Local energies for the spin-1/2 XXZ model on a graph of five sites and six bonds

The bonds ⟨ij⟩ are 1–2, 1–3, 2–3, 2–4, 3–4, 3–5. H = Σ J [Δ SᵢᶻSⱼᶻ − SᵢˣSⱼˣ − SᵢʸSⱼʸ], in the sector whose total Sᶻ is N below its maximum. Enclose the lowest eigenvalue E₀ for
  (a) N = 2; J = 4; Δ = 4
  (b) N = 2; J = 4; Δ = 1
  (c) N = 2; J = 4; Δ = 0

Bounds are rounded outwards (lower ones down, upper ones up). Percentages come from the rounded numbers as printed.

(a) No off-diagonal element is positive, so by Perron–Frobenius some ground state is nonnegative and has every symmetry. Up to the site permutation (1 4), the amplitudes (with their weights) are ψ₁ on ↓↓↑↑↑ (2), ψ₂ on ↓↑↓↑↑ (2), ψ₃ on ↓↑↑↓↑ (1), ψ₄ on ↓↑↑↑↓ (2), ψ₅ on ↑↓↓↑↑ (1), ψ₆ on ↑↓↑↑↓ (1), ψ₇ on ↑↑↓↑↓ (1). The weight w counts the configurations that share an amplitude. H is symmetric for the squared norm Σ wψ², and ⟨H⟩ = Σ wψ(Hψ)/Σ wψ². On the amplitudes, H acts as
  (Hψ)₁ = −2ψ₂ − 2ψ₃ − 2ψ₅
  (Hψ)₂ = −2ψ₁ − 8ψ₂ − 2ψ₃ − 2ψ₄ − 2ψ₅
  (Hψ)₃ = −4ψ₁ − 4ψ₂ − 8ψ₃
  (Hψ)₄ = −2ψ₂ − 2ψ₆ − 2ψ₇
  (Hψ)₅ = −4ψ₁ − 4ψ₂ − 16ψ₅ − 2ψ₆
  (Hψ)₆ = −4ψ₄ − 2ψ₅ − 8ψ₆ − 2ψ₇
  (Hψ)₇ = −4ψ₄ − 2ψ₆
The row sums are −6, −16, −16, −6, −26, −16, −6, so E₀ ≥ −26 (Gershgorin).

For any positive ψ, the lowest level is a weighted average of the entry-by-entry ratios Hψ/ψ, as the overlap of ψ with that nonnegative ground state shows. So the least ratio is a lower bound (Barta), while ⟨H⟩ is an upper bound. ψ = (1, 2, 2, 1, 5, 2, 1) gives Hψ = (−18, −34, −28, −10, −96, −32, −8), with ratios −18, −17, −14, −10, −19.2, −16, −8. The least gives E₀ ≥ −96/5 = −19.2, and ⟨H⟩ = (−36 − 136 − 56 − 20 − 480 − 64 − 8)/(2 + 8 + 4 + 2 + 25 + 4 + 1) = −400/23 ≤ −17.3913.

ψ = (3, 5, 4, 2, 17, 5, 1) gives Hψ = (−52, −92, −64, −22, −314, −84, −18), with ratios of about −17.33, −18.4, −16, −11, −18.47, −16.8, −18. The least gives E₀ ≥ −314/17 ≥ −18.4706, and ⟨H⟩ = (−312 − 920 − 256 − 88 − 5338 − 420 − 18)/(18 + 50 + 16 + 8 + 289 + 25 + 1) = −7352/407 ≤ −18.0638.

ψ = (13, 22, 14, 5, 80, 19, 4) gives Hψ = (−232, −400, −252, −90, −1458, −340, −58), with ratios of about −17.85, −18.18, −18, −18, −18.225, −17.89, −14.5. The least gives E₀ ≥ −18.225, and ⟨H⟩ = (−6032 − 17600 − 3528 − 900 − 116640 − 6460 − 232)/(338 + 968 + 196 + 50 + 6400 + 361 + 16) ≤ −18.1764.

Hence −18.225 ≤ E₀ ≤ −18.1764, a gap of 2.2% of the trial energy's depth below the best unsymmetrized configuration (at −16). Numerically (uncertified) E₀ ≈ −18.1792, so the lower bound has 94% of the slack.

(b) Now
  (Hψ)₁ = −2ψ₂ − 2ψ₃ − 2ψ₅
  (Hψ)₂ = −2ψ₁ − 2ψ₂ − 2ψ₃ − 2ψ₄ − 2ψ₅
  (Hψ)₃ = −4ψ₁ − 4ψ₂ − 2ψ₃
  (Hψ)₄ = −2ψ₂ − 2ψ₆ − 2ψ₇
  (Hψ)₅ = −4ψ₁ − 4ψ₂ − 4ψ₅ − 2ψ₆
  (Hψ)₆ = −4ψ₄ − 2ψ₅ − 2ψ₆ − 2ψ₇
  (Hψ)₇ = −4ψ₄ − 2ψ₆
The row sums are −6, −10, −10, −6, −14, −10, −6, so E₀ ≥ −14.

ψ = (3, 4, 4, 2, 6, 3, 2) gives Hψ = (−28, −38, −36, −18, −58, −30, −14), with ratios of about −9.33, −9.5, −9, −9, −9.67, −10, −7. The least gives E₀ ≥ −10, and ⟨H⟩ = (−168 − 304 − 144 − 72 − 348 − 90 − 28)/(18 + 32 + 16 + 8 + 36 + 9 + 4) = −1154/123 ≤ −9.3821.

ψ = (8, 11, 10, 5, 17, 9, 4) gives Hψ = (−76, −102, −96, −48, −162, −80, −38), with ratios of about −9.5, −9.27, −9.6, −9.6, −9.53, −8.89, −9.5. The least gives E₀ ≥ −48/5 = −9.6, and ⟨H⟩ = (−1216 − 2244 − 960 − 480 − 2754 − 720 − 152)/(128 + 242 + 100 + 50 + 289 + 81 + 16) = −1421/151 ≤ −9.4105.

ψ = (41, 55, 52, 25, 86, 42, 20) gives Hψ = (−386, −518, −488, −234, −812, −396, −184), with ratios of about −9.41, −9.42, −9.38, −9.36, −9.44, −9.43, −9.2. The least gives E₀ ≥ −406/43 ≥ −9.4419, and ⟨H⟩ = (−31652 − 56980 − 25376 − 11700 − 69832 − 16632 − 3680)/(3362 + 6050 + 2704 + 1250 + 7396 + 1764 + 400) ≤ −9.4151.

Hence −9.4419 ≤ E₀ ≤ −9.4151, a gap of 0.49% of the trial energy's depth below the best unsymmetrized configuration (at −4). Numerically E₀ ≈ −9.4154, so the lower bound has 99% of the slack.

(c) Now
  (Hψ)₁ = −2ψ₂ − 2ψ₃ − 2ψ₅
  (Hψ)₂ = −2ψ₁ − 2ψ₃ − 2ψ₄ − 2ψ₅
  (Hψ)₃ = −4ψ₁ − 4ψ₂
  (Hψ)₄ = −2ψ₂ − 2ψ₆ − 2ψ₇
  (Hψ)₅ = −4ψ₁ − 4ψ₂ − 2ψ₆
  (Hψ)₆ = −4ψ₄ − 2ψ₅ − 2ψ₇
  (Hψ)₇ = −4ψ₄ − 2ψ₆
The row sums are −6, −8, −8, −6, −10, −8, −6, so E₀ ≥ −10.

ψ = (3, 3, 3, 2, 4, 3, 2) gives Hψ = (−20, −24, −24, −16, −30, −20, −14), with ratios of about −6.67, −8, −8, −8, −7.5, −6.67, −7. The least gives E₀ ≥ −8, and ⟨H⟩ = (−120 − 144 − 72 − 64 − 120 − 60 − 28)/(18 + 18 + 9 + 8 + 16 + 9 + 4) = −304/41 ≤ −7.4146.

ψ = (12, 14, 14, 9, 17, 12, 8) gives Hψ = (−90, −104, −104, −68, −128, −86, −60), with ratios of about −7.5, −7.43, −7.43, −7.56, −7.53, −7.17, −7.5. The least gives E₀ ≥ −68/9 ≥ −7.5556, and ⟨H⟩ = (−2160 − 2912 − 1456 − 1224 − 2176 − 1032 − 480)/(288 + 392 + 196 + 162 + 289 + 144 + 64) = −2288/307 ≤ −7.4527.

ψ = (46, 53, 53, 34, 65, 44, 30) gives Hψ = (−342, −396, −396, −254, −484, −326, −224), with ratios of about −7.43, −7.47, −7.47, −7.47, −7.45, −7.41, −7.47. The least gives E₀ ≥ −396/53 ≥ −7.4717, and ⟨H⟩ = (−31464 − 41976 − 20988 − 17272 − 31460 − 14344 − 6720)/(4232 + 5618 + 2809 + 2312 + 4225 + 1936 + 900) ≤ −7.4538.

Hence −7.4717 ≤ E₀ ≤ −7.4538, a gap of 0.24% of the trial energy's depth below the best unsymmetrized configuration (at 0). Numerically E₀ ≈ −7.4539, so the lower bound has over 99% of the slack.